Which orbitals give the best lower bound from a few operators: 4 electrons in 4 orbitals of oxirene with its C1–O bond stretched to 1.70 Å

Oxirene (C₂H₂O, SMILES C1=CO1, with its heavy atoms numbered from the left), with its C1–O bond stretched from 1.46 to 1.70 Å. Bond lengths in Å: C1–C2 1.28. We keep 4 electrons in 4 localized RHF/6-31G orbitals, and freeze the other 18. Filled in the mean field: 1 = p(C1) + p(O), 2 = π(C1–C2). Empty: 3 = π*(C1–C2), 4 = σ*(C1–O).

Let a_p and b_p remove an up and a down electron from orbital p, and E_pq = a_p†a_q + b_p†b_q. Then H = Σ h_pq E_pq + ½ Σ (pq|rs) (E_pq E_rs − δ_qr E_ps) is defined by these rounded integrals, with h_pq = h_qp and (pq|rs) = (qp|rs) = (rs|pq). Any others are set to zero. That can drop small repulsion integrals, apart from their mean field, which we add to h. With that and the rounding, this H is only a model of the active space. Energies are in millihartree.
h11 = −1772, h22 = −1573, h33 = −1291, h44 = −1410, h14 = −1, h23 = −3
(11|11) = 608, (11|22) = 331, (11|33) = 354, (11|44) = 472, (22|22) = 477, (22|33) = 468, (22|44) = 432, (33|33) = 502, (33|44) = 418, (44|44) = 573
(12|12) = 5, (13|13) = 6, (14|14) = 115, (23|23) = 138, (24|24) = 16, (34|34) = 13
(11|14) = −114, (11|23) = −10, (22|14) = 61, (22|23) = 24, (33|14) = 40, (33|23) = −32, (44|14) = 32, (44|23) = 78
(12|13) = 2, (12|24) = 8, (12|34) = 6, (13|24) = 6, (13|34) = 6, (14|23) = 46, (24|34) = 13

E₀ is the lowest energy of this finite-basis H for 4 electrons with total spin 0. ⟨H⟩ is linear in the moments γ_pq = ⟨E_pq⟩ and Γ(pq|rs) = ⟨E_pq E_rs⟩ − δ_qr γ_ps, the spin-free one- and two-electron reduced density matrices (RDMs). As H is real, we can take the state to be real, with γ_pq = γ_qp and Γ(pq|rs) = Γ(rs|pq) = Γ(qp|sr). Minimizing ⟨H⟩ over all values of the moments that meet a chosen set of necessary conditions is a semidefinite program, and gives a lower bound (the variational 2-RDM method, or bootstrap).

Our operators are the excitations E_pq, the triplet excitations M_pq = √6 b_p†a_q, the singlet pairs S_pq = b_q a_p + b_p a_q, the triplet pairs T_pq = √6 a_q a_p, the hole pairs S† and T†, and c_p = √2 a_p and c†. The square roots only clear fractions. Averaging a state over all directions of its spin leaves γ and Γ unchanged, so we always do so, for trial states too. Then γ and Γ determine the averages of our operators' products. Normal ordering gives
⟨M_pq†M_rs⟩ = 3δ_pr γ_qs − Γ(qp|rs) − 2Γ(qs|rp)
⟨S_pq†S_rs⟩ = Γ(pr|qs) + Γ(ps|qr)

The N-representability conditions that we impose are:
- Sum rules, two for the number of electrons and one for the total spin: Σ γ_pp = 4, Σ_r Γ(pq|rr) = 3γ_pq and Σ_r Γ(pr|rq) = 0.
- Box bounds: 0 ≤ γ_pp ≤ 2, 0 ≤ Γ(pp|qq) ≤ 4, and any other γ is within ±1 and Γ within ±2.
- ⟨A†A⟩ ≥ 0 for each single operator A above.
- The square O†O has ⟨O†O⟩ ≥ 0 for every real combination O of the operators in a chosen basis, so that their moment matrix ⟨A†B⟩ is positive semidefinite. It has a block for each type of operator, and the constant 1 counts as type E. Complete blocks give the P (S, T), Q (S†, T†) and G (E, M) conditions.

This H is small enough to diagonalize, so we do that first. To make a trial state, we take the main kets of the exact lowest state, and optimize and round their amplitudes. This trial state, which we don't normalize, gives an upper bound. In its kets, pq creates the singlet pair a_p†b_q† + a_q†b_p†, and pp creates a_p†b_p†.
ψ = 100|11 22⟩ − 19|11 33⟩ − 12|22 44⟩ + 5|14 22⟩ − 5|14 23⟩ − 3|11 23⟩ + 3|33 44⟩ − 2|13 24⟩ + 2|23 44⟩ − |14 33⟩
Its energy is U ≈ −4337.786, and its correlation energy, counted from its first ket, is 47. The orbitals hold 1.96, 1.92, 0.08 and 0.04 electrons. By the gap we mean U minus the lower bound, and by a gain or loss a rise or fall of the lower bound. We also solve with complete blocks beforehand, and use that bound and E₀ to judge our progress and decide when to stop.

We start with an empty basis. The bound is then −7019.

A complete block is the same condition in any orbitals, but a few operators are not, and nor are the box bounds. We add up to 20 operators in these orbitals, and then start again in atom-centred orbitals that span the same space. To set that budget, we made a first run in each set of orbitals, not shown here. Each could go past 16 operators while its gap was still large, but had to stop once it had 28 or more. They added 20 and 23 respectively. We took the smallest number, but at least 16. At each step we look for single operators or small groups that would rule out the current minimizer, and shortlist them, mainly by cheap estimates that use ψ. We try each candidate by solving again, and keep the one that raises the bound most per operator. Those that we show or work through are picked afterwards: the winner, and a sample that favours large gains and violations. Choices are made before rounding, and ties or very near ties are broken arbitrarily. Gains, losses and computed bounds follow from the rounded gaps, so a very small gain or loss shows as zero. Moments, matrix entries, weights and other diagnostics are each rounded from unrounded values, so they can disagree in the last digits, or show as zero when small. Numbers are computed in floating point unless they are called proved. Proved bounds are rounded outwards, and the windows between them come from the printed numbers, as do percentages. By the minimizer we mean the optimal moments, taken near their analytic centre if they aren't unique.

The dual solution is a certificate: it writes ⟨H⟩ as the bound plus nonnegative terms, such as weighted squares. A term's slack is its value in ψ, so the slacks add up to the gap and show where the bound, or ψ, falls short. In a tight certificate, an operator's square can therefore have a large weight only if the operator nearly annihilates ψ. A certificate's split into squares isn't unique, so squares that we quote in different places can come from different splits. In tables, O combines the new operators, and perhaps some already in the basis, so that its square has a negative average at the minimizer.

Step 1. The gap is 2681. We try 22 candidates, and show 9.
The off-diagonal moments that lower the minimizer's energy most, relative to ψ, are Γ(11|14) = 2 (0.10 in ψ; coefficient −228 in ⟨H⟩, counting every term with this moment), Γ(23|44) = −2 (−0.01 in ψ; coefficient 156 in ⟨H⟩) and Γ(14|22) = −2 (0.17 in ψ; coefficient 122 in ⟨H⟩).
add | O | ⟨O†O⟩ | in ψ | gain
E14, E23, E32 | E14 + E23 + 0.7 E32 | −8.6 | 0.44 | 593
E14, E23, E41 | E14 + E23 + 0.7 E41 | −8.6 | 0.64 | 559
E23, E32 | E23 + 0.6 E32 | −1.7 | 0.34 | 234
M11, M14 | M11 + M14 | −18 | <0.1 | 712
M12, M13, M24 | M12 + M13 − M24 | −36 | 0.1 | 194
M12, M43 | M12 − M43 | −12 | 0.4 | 140
S11, S14 | S14 − 0.6 S11 | −3.4 | 1.2 | 513
S22, S33 | S33 + 0.6 S22 | −3.4 | 0.64 | 249
S11†, S14† | S11† − S14† | −12 | <0.1 | 712
We keep M11 and M14. Since M14 puts an electron into the nearly full p(C1) + p(O), it nearly annihilates ψ, and its square averages to only 0.093 there. The new certificate has M14 in the square of M14 + 0.86 M11, with weight 63.

Step 2. The gap is 1969. We try 22 candidates, and show 8.
Off the diagonal, the energy is lowered most by Γ(23|44) = −2 (−0.01 in ψ; coefficient 156 in ⟨H⟩), Γ(14|22) = −2 (0.17 in ψ; coefficient 122 in ⟨H⟩), Γ(23|23) = −2 (−0.36 in ψ; coefficient 138 in ⟨H⟩) and Γ(11|14) = 1 (0.10 in ψ; coefficient −228 in ⟨H⟩).
add | O | ⟨O†O⟩ | in ψ | gain
E14, E23, E32 | E14 + E23 + 0.7 E32 | −8.6 | 0.44 | 567
M12, M13, M21 | M12 + M13 − M21 | −36 | 0.3 | 144
M12, M13, M34 | M12 + M13 − M34 | −36 | 0.2 | 186
M23 | M11 + M23 | −12 | 0.2 | 102
M41 | M14 − 0.6 M41 | −5.0 | 1.3 | 252
M44 | M14 + M44 | −12 | 0.2 | 138
S24, S34 | S24 + S34 | −8.0 | 0.02 | 88
S22†, S33† | S22† + 0.6 S33† | −3.4 | 0.64 | 246
We keep M41, which moves an electron from p(C1) + p(O) to σ*(C1–O) and flips its spin.

Step 3. The gap is 1717. We try 22 candidates, and show 8.
add | O | ⟨O†O⟩ | in ψ | gain
E14, E22, E23 | E14 + E23 + 0.6 E22 | −7.2 | 1.7 | 287
E14, E23, E32 | E14 + E23 + 0.8 E32 | −8.9 | 0.63 | 515
E23, E33 | E23 − E33 | −3.7 | 0.21 | 164
M12, M13, M21 | M12 + M13 − M21 | −36 | 0.3 | 144
M22 | M14 − M22 | −11 | 0.1 | 55
M23 | M11 + M23 | −11 | 0.2 | 117
S24, S34 | S24 + S34 | −7.5 | 0.02 | 82
S22†, S33† | S22† + 0.7 S33† | −4.0 | 1.0 | 213
We keep E14, E23 and E32.

Steps 4 to 14, showing only what we keep:
step | gap | add | O | ⟨O†O⟩ | in ψ | gain
4 | 1202 | E44 | E44 − 0.7 E14 + 0.7 E23 | −5.3 | 0.10 | 339
5 | 863 | E33 | E33 − 0.7 E23 − 0.7 E32 | −5.5 | 0.82 | 244
6 | 619 | E41 | E14 + 0.9 E41 − 0.9 E44 | −2.6 | 1.2 | 109
7 | 510 | M23 | M11 + M23 | −9.2 | 0.23 | 72
8 | 438 | E22 | E23 + 0.9 E22 + 0.8 E32 | −5.0 | 3.5 | 56
9 | 382 | 1 | E23 + 0.7 E22 + 0.7 E32 − 1.1 | −1.9 | 0.62 | 112
10 | 269.9 | S14, S23, S33, S44 | S14 + S23 + S33 + S44 | −32 | 0.2 | 148.9
11 | 121.0 | S22 | S14 + 0.6 S22 | −3.5 | 1.4 | 68.3
12 | 52.7 | S11 | S11 + S23 + S33 | −12 | 4.1 | 27.0
13 | 25.67 | M33 | M14 + M33 | −7.4 | 0.11 | 8.48
14 | 17.19 | M32 | M14 + M23 − 0.4 M32 − 0.3 M41 | −0.92 | 0.36 | 7.54

With 20 operators added, the bound is −4347.44 and the gap is 9.65.

The sum-of-squares certificate for the conditions that we chose, rounded to rational numbers and verified in exact arithmetic, proves E₀ ≥ −4347.44. These are some of its main squares:
weight | operator | slack
225 | E23 + 0.29 E44 + 0.2 E32 + 0.17 E14 + … | 0.9
214 | E22 + 0.93 E33 + 0.67 E14 − 2.09 + … | 1.1
36 | M23 + 0.22 M11 − 0.18 M32 + 0.1 M33 + … | 0.1
To see why E23 and E32 go together, note that E23|11 33⟩ = E32|11 22⟩. These kets have amplitudes −19 and 100 in ψ, so they cancel in E23 + 0.19 E32. Its square averages to 0.018 in ψ, against 0.087 for E23 alone.
The sum E22 + E33 counts the electrons in π(C1–C2) and π*(C1–C2) together, and that number fluctuates much less than its parts: its variance is 0 in ψ, against 0.14 for E22 alone.
Note that M23|11 33⟩ = −M32|11 22⟩. These kets have amplitudes −19 and 100 in ψ, so they cancel in M23 − 0.19 M32. Its square averages to 0.0026 in ψ, against 0.21 for M23 alone.

With the trial state, we have proved −4347.44 ≤ E₀ ≤ −4337.78, a window of 9.66, or 21% of ψ's correlation energy. Our earlier diagonalization gave E₀ ≈ −4338.10, so the lower bound is off by 9.34 and the upper by 0.32.

Now take atom-centred orbitals. In terms of the first set of orbitals χ, they are:
1 = p(C1) ≈ 0.44χ1 + 0.90χ4
2 = p(O) ≈ 0.90χ1 − 0.44χ4
3 = p′(C1) ≈ 0.77χ2 + 0.63χ3
4 = p(C2) ≈ 0.63χ2 − 0.77χ3
The integrals are rounded afresh, so E₀ may change a little:
h11 = −1481, h22 = −1700, h33 = −1463, h44 = −1403, h12 = −143, h34 = −136
(11|11) = 620, (11|22) = 366, (11|33) = 547, (11|44) = 351, (22|22) = 772, (22|33) = 287, (22|44) = 350, (33|33) = 613, (33|44) = 335, (44|44) = 633
(12|12) = 9, (13|13) = 34, (14|14) = 3, (24|24) = 3, (34|34) = 5
(11|12) = −10, (11|34) = −7, (22|12) = −25, (22|34) = −10, (33|12) = −9, (33|34) = −4, (44|12) = 5, (44|34) = −7

As before, we first diagonalize H, solve with complete blocks, and make a trial state:
ψ = 50|22 34⟩ + 45|22 33⟩ + 34|12 34⟩ + 24|22 44⟩ + 23|12 33⟩ + 20|12 44⟩ + 10|11 34⟩ + 7|11 44⟩ + 6|11 33⟩ + 2|13 24⟩
Its energy is U ≈ −4333.293, and its correlation energy, counted from the determinant of its most occupied natural orbitals, is 50. The orbitals hold 0.48, 1.52, 1.12 and 0.88 electrons.

With the same starting basis, the bound is −4969.

Steps 1 to 4, showing only what we keep:
step | gap | add | O | ⟨O†O⟩ | in ψ | gain
1 | 636 | E11, E12, E21, E44 | E11 − 0.9 E12 − 0.9 E44 − 0.8 E21 | −16 | 3.4 | 170
2 | 466 | E22 | E21 − E22 | −4.2 | 0.52 | 117
3 | 349 | 1 | E21 + 0.7 E12 − 1.2 | −1.3 | 0.28 | 107
4 | 241.9 | E33, E34, E43 | E43 − E44 + 0.8 E33 + 0.8 E34 | −12 | 3.8 | 110.4

Step 5. The gap is 131.5. We try 22 candidates, and show 9.
(a) The minimizer has Γ(24|24) = −2 (0.00 in ψ; coefficient 3 in ⟨H⟩), γ22 = 1.42, γ44 = 0.92, Γ(22|44) = 1.26 and Γ(24|42) = −0.92. For O = M24 − 0.9 M42,
⟨O†O⟩ = [3γ44 − 2Γ(22|44) − Γ(24|42)] + 0.81[3γ22 − 2Γ(22|44) − Γ(24|42)] + 5.4Γ(24|24) = 1.16 + 2.15 − 10.80 = −7.49, against 2.9 in ψ.
Adding M24 and M42 would constrain Γ(24|24), whose box-bound term has slack 6. They gain 4.3. The new minimizer satisfies this square mainly by moving Γ(24|24) from −2 to −0.58.
(b) The minimizer has Γ(22|22) = 0.85 and Γ(44|44) = 0.14. For O = S44 + 0.8 S22,
⟨O†O⟩ = 2Γ(44|44) + 1.28Γ(22|22) + 3.2Γ(24|24) = 0.28 + 1.09 − 6.40 = −5.03, against 1.8 in ψ.
Adding S22 and S44 would constrain Γ(24|24), whose box-bound term has slack 6. They gain 5.0. The new minimizer satisfies this square mainly by moving Γ(24|24) from −2 to −0.35.
Gains from other candidates: E13 and E31 → 60.6; M13 and M31 → 48.1; S11, S22 and S44 → 11.0; S11 and S33 → 66.3; S11, S33 and S44 → 72.5; S11 and S44 → 6.0; S11† and S33† → 55.6.
We keep S11 and S33. The new certificate has S33 in the square of S11 + 0.27 S33, with weight 31, and its cross terms with S33 supply all of the coefficient 34 of Γ(13|13) in ⟨H⟩.

If a square averages to −v at the minimizer, forcing it up to zero should raise the bound by about kv²/2, where k is its stiffness. A new operator often gains more than that, since it allows other squares too. One extra solve gives the stiffness of every square: 1/k = gᵀ(∇²Φ)⁻¹g, where g is the gradient of that average with respect to the independent moments, and Φ = −μ Σ log det is the interior-point solver's barrier, summed over the blocks and scalar inequalities, at the central path's point with μ = gap/200. These estimates can be a poor guide, so we leave them out at steps where box bounds account for much of the gap.

Step 6. The gap is 65.2. We try 22 candidates, and show 7.
Slack in each block or other part of the certificate, leaving out any that rounds to zero: box bounds 12, single operators 11, E 37, S 5.
Terms with most slack, taking at most one from each block: the square of E33 + 0.71 E43 + 0.67 E11 − 1.98 + … with weight 71 has 15; 3.0(2 + Γ(14|14)) has 6.
Off the diagonal, the energy is lowered most by γ12 = 0.86 (0.82 in ψ; coefficient −286 in ⟨H⟩), Γ(13|31) = −0.57 (−0.28 in ψ; coefficient 34 in ⟨H⟩), Γ(14|14) = −2 (0.00 in ψ; coefficient 3 in ⟨H⟩) and Γ(24|24) = −2 (0.00 in ψ; coefficient 3 in ⟨H⟩).
add | lowest eigenvector of the enlarged matrix | eigenvalue −v | eigenvector's square in ψ | k | kv²/2 | gain
E24, E42 | 0.8 E24 + 0.7 E42 | −1.7 | 0.48 | 27 | 39 | 5.7
M11, M21 | M21 + 0.3 M11 | −0.17 | 0.003 | 510 | 7.4 | 9.5
M14, M41 | 0.7 M41 − 0.7 M14 | −4.9 | 1.3 | 3.2 | 38 | 5.0
M21, M22 | M21 − 0.3 M22 | −0.16 | 0.003 | 1100 | 14 | 11.2
M34, M44 | 0.9 M34 + 0.4 M44 | −0.17 | 0.020 | 530 | 7.7 | 10.9
S44 | 0.7 S11 + 0.7 S44 + 0.08 S33 | −3.9 | 0.30 | 7.2 | 55 | 6.2
S11†, S22†, S44† | 0.7 S44† + 0.6 S22† + 0.4 S11† | −4.9 | 1.0 | 6.9 | 83 | 10.4
We keep S44, which takes a singlet pair from p(C2).

Step 7. The gap is 59.0. We try 22 candidates, and show 9.
add | eigenvector | −v | in ψ | k | kv²/2 | gain
E24, E42 | 0.8 E24 + 0.7 E42 | −1.7 | 0.48 | 29 | 42 | 5.6
M24, M42 | 0.8 M24 − 0.7 M42 | −4.2 | 1.6 | 3.6 | 32 | 4.2
M33, M34 | 0.9 M34 − 0.4 M33 | −0.18 | 0.018 | 310 | 5.0 | 8.2
M34, M44 | 0.9 M34 + 0.4 M44 | −0.17 | 0.019 | 570 | 8.2 | 10.7
S12 | 0.9 S11 − 0.3 S12 + 0.2 S33 + … | −0.10 | 0.034 | 2.7 | <0.1 | 0.6
S22 | 0.8 S44 + 0.6 S22 + 0.06 S33 + … | −3.1 | 1.2 | 3.8 | 18 | 5.1
S34 | 0.6 S44 + 0.6 S33 − 0.5 S34 + 0.09 S11 | −0.59 | 0.12 | 4.1 | 0.7 | 14.0
S13†, S24† | 0.8 S24† − 0.6 S13† | −0.46 | 0.066 | 0.16 | <0.1 | 0.0
S22†, S44† | 0.7 S22† + 0.7 S44† | −3.7 | 0.45 | 7.9 | 54 | 5.9
We keep S34, which takes a singlet pair from p′(C1) and p(C2). The operator S34 − 0.9 S33 takes an electron from the antibonding combination of p(C2) and p′(C1), φ4 − 0.9φ3 (where φ_p is orbital p), which holds only 0.08 electrons. So its square averages to only 0.12 in ψ, against 1.4 for S34 alone. The new certificate has S34 in the square of S44 − 0.78 S34 + 0.41 S33, with weight 28.

Step 8. The gap is 45.0. We try 22 candidates, and show 9.
Terms with most slack: the square of E33 + 0.86 E11 + 0.64 E44 − 1.98 + … with weight 253 has 9; the square of S13 with weight 34 has 8; 3.0(2 + Γ(24|24)) has 6.
(a) The minimizer has γ34 = 0.937 (0.910 in ψ; coefficient −272 in ⟨H⟩), Γ(33|44) = 0.72 (0.68 in ψ), Γ(34|43) = 0.72 (0.68 in ψ; coefficient 5 in ⟨H⟩), γ33 = 1.116, γ44 = 0.88, Γ(34|44) = 0.363 and Γ(44|44) = 0.21. For O = M43 − 0.8 M44,
⟨O†O⟩ = [3γ33 − 2Γ(33|44) − Γ(34|43)] + 0.64[3γ44 − 3Γ(44|44)] − 1.6[3γ34 − 3Γ(34|44)] = 1.19 + 1.29 − 2.76 = −0.28, against 0.025 in ψ.
Adding M43 and M44 would give the enlarged matrix the lowest eigenvalue −0.16, whose eigenvector's square has stiffness 270, which suggests a gain of 3.5. They gain 4.5.
(b) The minimizer has Γ(11|22) = 0.57 (0.44 in ψ), Γ(12|21) = 0.57 (0.44 in ψ; coefficient 9 in ⟨H⟩), γ12 = 0.86 (0.82 in ψ; coefficient −286 in ⟨H⟩), γ11 = 0.574, γ22 = 1.43, Γ(12|22) = 0.68 and Γ(22|22) = 0.86. For O = M21 − 0.3 M22,
⟨O†O⟩ = [3γ11 − 2Γ(11|22) − Γ(12|21)] + 0.09[3γ22 − 3Γ(22|22)] − 0.6[3γ12 − 3Γ(12|22)] = 0.012 + 0.154 − 0.324 = −0.158, against 0.003 in ψ.
Adding M21 and M22 would give eigenvalue −0.17 and stiffness 1600, so we expect 23. They gain 11.3.
(c) The minimizer has Γ(11|12) = 0.19 (0.13 in ψ; coefficient −20 in ⟨H⟩) and Γ(11|11) = 0.11. For O = M21 + 0.4 M11,
⟨O†O⟩ = [3γ11 − 2Γ(11|22) − Γ(12|21)] + 0.16[3γ11 − 3Γ(11|11)] − 2.4Γ(11|12) = 0.01 + 0.22 − 0.46 = −0.23, against 0.016 in ψ.
Adding M11 and M21 would give eigenvalue −0.21 and stiffness 300, so we expect 6.6. They gain 9.2.
Gains from other candidates: E24 and E42 → 5.1; M21, M43 and M44 → 4.5; M24 and M42 → 4.4; M33 and M44 → 5.6; S22 → 4.9; S22† and S44† → 5.9.
We keep M21 and M22. Note that M21|11 34⟩ = M22|12 34⟩. These kets have amplitudes 10 and 34 in ψ, so they cancel in M21 − 0.29 M22. Its square averages to 0.0029 in ψ, against 0.12 for M21 alone. The new certificate has M22 in the square of M21 − 0.3 M22, with weight 79, and its cross terms with M22 supply −142 of the coefficient −286 of γ12 in ⟨H⟩.

Step 9. The gap is 33.7. We try 22 candidates, and show 8.
Slack by part: box bounds 6.0, single operators 7.8, E 12.9, M 0.2, S 6.8.
Terms with most slack: the square of S13 with weight 34 has 8; the square of S11 + 0.73 S33 + 0.35 S44 − 0.2 S34 with weight 13 has 7; 3.0(2 + Γ(24|24)) has 6.
Off the diagonal, the energy is lowered most by Γ(13|13) = −0.35 (0.00 in ψ; coefficient 34 in ⟨H⟩), γ34 = 0.940 (0.910 in ψ; coefficient −272 in ⟨H⟩) and Γ(24|24) = −2 (0.00 in ψ; coefficient 3 in ⟨H⟩).
add | eigenvector | −v | in ψ | k | kv²/2 | gain
E24, E42 | 0.8 E24 + 0.7 E42 | −1.5 | 0.48 | 39 | 44 | 4.5
M11 | 0.8 M11 + 0.6 M22 + 0.09 M21 | −0.26 | 0.038 | 96 | 3.2 | 5.2
M12 | 0.7 M21 − 0.6 M22 − 0.3 M12 | −0.17 | 0.039 | 250 | 3.6 | 6.5
M24, M42 | 0.8 M24 − 0.7 M42 | −4.4 | 1.5 | 5.9 | 57 | 4.6
S22 | 0.8 S44 + 0.6 S22 − 0.1 S34 − 0.04 S33 + … | −3.0 | 1.0 | 0.84 | 3.8 | 4.9
S22†, S44† | 0.7 S22† + 0.7 S44† | −3.6 | 0.44 | 13 | 84 | 5.8
S33†, S34† | 0.9 S33† + 0.5 S34† | −0.049 | 0.010 | 570 | 0.7 | 0.5
T23†, T24† | 0.7 T23† + 0.7 T24† | −0.26 | 0.063 | 0.19 | <0.1 | 0.0
We keep M12, which moves an electron from p(O) to p(C1) and flips its spin. The operator M12 + 1.8 M22 puts an electron into the bonding combination of p(C1) and p(O), φ1 + 1.8φ2, which already holds 1.97 electrons. So its square averages to only 0.15 in ψ, against 3.2 for M12 alone. The new certificate has M12 in the square of M21 − 0.6 M22 − 0.2 M12, with weight 62, and its cross terms with M12 supply −44 of the coefficient −50 of Γ(12|22) in ⟨H⟩.

Steps 10 to 13, showing only what we keep:
step | gap | add | O | ⟨O†O⟩ | in ψ | gain
10 | 27.20 | S22 | S44 + 0.8 S22 | −4.7 | 1.8 | 4.68
11 | 22.52 | M11 | M11 − 0.6 M12 | −0.32 | 0.031 | 4.38
12 | 18.14 | M33 | M11 − 0.7 M12 − 0.3 M33 | −0.14 | 0.21 | 4.77
13 | 13.37 | M34 | M22 + 0.9 M34 + 0.8 M12 | −1.6 | 0.55 | 1.24

With 20 operators added, the bound is −4345.42 and the gap is 12.13.

The sum-of-squares certificate for the conditions that we chose, rounded to rational numbers and verified in exact arithmetic, proves E₀ ≥ −4345.43. These are some of its main squares:
weight | operator | slack
470 | E33 + 0.57 E11 + 0.56 E44 − 2.01 + … | 1.6
242 | E44 + 0.38 E34 − 0.31 E43 − 1.05 + … | 0.9
36 | M11 − 0.46 M12 + 0.28 M22 + 0.26 M34 + … | 1.6

With the trial state, we have proved −4345.43 ≤ E₀ ≤ −4333.29, a window of 12.14, or 24% of ψ's correlation energy. Our earlier diagonalization gave E₀ ≈ −4333.57, so the lower bound is off by 11.86 and the upper by 0.28.

Each set of orbitals has its own trial state, and complete blocks would leave them gaps of 2.841 and 2.964. So to compare them, we give how far each gap is above that:
operators added, at most | localized orbitals | atom-centred orbitals
0 | 2678 | 633
4 | 1714 | 463
8 | 616 | 238.9
12 | 267.1 | 56.0
16 | 118.2 | 24.24
20 | 6.81 | 9.17